Two bosons in a one-dimensional trap with a point barrier

Two identical bosons A of mass 1 move on a continuous line, each in a harmonic trap with ħ = ω = 1, at whose centre sits a fixed point barrier B. Pairs repel by gδ(x − x′), with g(AA) = 0.5 and g(AB) = 1. E is the lowest level of odd parity.

Bounds are rounded outwards (lower ones down, upper ones up). Gaps come from the printed numbers.

In mass-scaled coordinates this is a plane oscillator, where a pair of reduced mass μ makes a δ line of strength γ = g√μ: 0.5√(1/2) = 0.35355 for AA and 1√1 = 1.0000 for AB. Each ordering fills a wedge of angle φ, with cos²φ = (1/2) × 1/1² = 1/2 (45.00°) for AAB and φ = 90° for ABA. Free levels are 2, 4, 4, 6, 6, 6, 8, 8, …, and hard cores on all three pairs give 1 + 180°/45.00° in AAB, so 2 ≤ E ≤ 5.

In the free state with (1, 0) quanta along and across AA, √π V = 0.35355 + 2 × 1.0000 × 1/2 ≈ 1.354, so first order estimates 2 + 1.354/√π = 2.764.

Weinstein weakens each line by letting it act on only n Hermite modes. With G their free resolvent, each negative eigenvalue of 1/γ + G(ε) is a level lifted above ε. Take ε = 2.6 and the mode x exp(−x²/2), which leaves 1.1 for the motion across. On one line G = Γ(−0.3)/2Γ(0.2) = −0.47125. Between lines whose directions differ by θ, √π G = Σⱼ C(2j, j) 4⁻ʲ cos²ʲ⁻¹θ (cos²θ − 2j sin²θ)/(2j + 2 − ε):
AA and AB, θ = 45.00°: √(1/2) × [−1/0.6 − (1/4)/1.4 − (9/32)/3.4 − (25/128)/5.4 − (245/2048)/7.4 + …], so the whole series gives G = −0.79552
AB and the other AB, θ = 180° − 90.00°: G = 0 at a right angle.
On AA and the normalized sum of the AB modes (whose coupling to AA gains √2), 1/γ + G = [[2.82843 − 0.47125, −1.12504], [−1.12504, 1.00000 − 0.47125 + 0]], with eigenvalues −0.0067 and 2.89. Of one free level under 2.6, none can stay, so E ≥ 2.6. At 2.65, [[2.439, −1.057], [−1.057, 0.610]] lifts zero of one, too few.

Rayleigh–Ritz with polynomials in each wedge's polar coordinates gives upper bounds. Gaps are relative to the shift from 2, about 0.609.
n | trial functions | lower | upper | gap | time
1 | 4 | 2.602 | 2.669 | 11% | 80 ms
2 | 12 | 2.6081 | 2.6092 | 0.18% | 90 ms
4 | 40 | 2.608681 | 2.608765 | 0.014% | 0.11 s
8 | 84 | 2.608752 | 2.608765 | 0.0021% | 0.16 s
16 | 180 | 2.6087622 | 2.6087643 | 0.00034% | 0.36 s
32 | 288 | 2.60876388 | 2.60876422 | 5.6×10⁻⁵% | 0.74 s
So 2.60876388 ≤ E ≤ 2.60876422. Eight modes give 2.392 without AA (whose trial ⟨V⟩ is 0.190) and 2.174 without AB (whose trial ⟨V⟩ is 0.294).

The same methods enclose the other low levels of this symmetry.
level | free | bounds (lower at n = 8) | all cores hard
second | 4 | [4.355420, 4.355423] | 1 + 360°/90.00° ≈ 5.000 in ABA
third | 4 | [4.546986, 4.547022] | 3 + 180°/45.00° ≈ 7.000 in AAB
fourth | 6 | [6.286743, 6.286745] | 3 + 360°/90.00° ≈ 7.000 in ABA
fifth | 6 | [6.414768, 6.414778] | 5 + 180°/45.00° ≈ 9.000 in AAB
sixth | 6 | [6.509139, 6.509206] | 1 + 360°/45.00° ≈ 9.000 in AAB

Scaling all couplings:
g(AA), g(AB) | lower at n = 16 | upper
0.05, 0.1 | 2.0745003 | 2.0745004
0.25, 0.5 | 2.3389724 | 2.3389729
1, 2 | 3.0117107 | 3.0117172
5, 10 | 4.1886267 | 4.1886342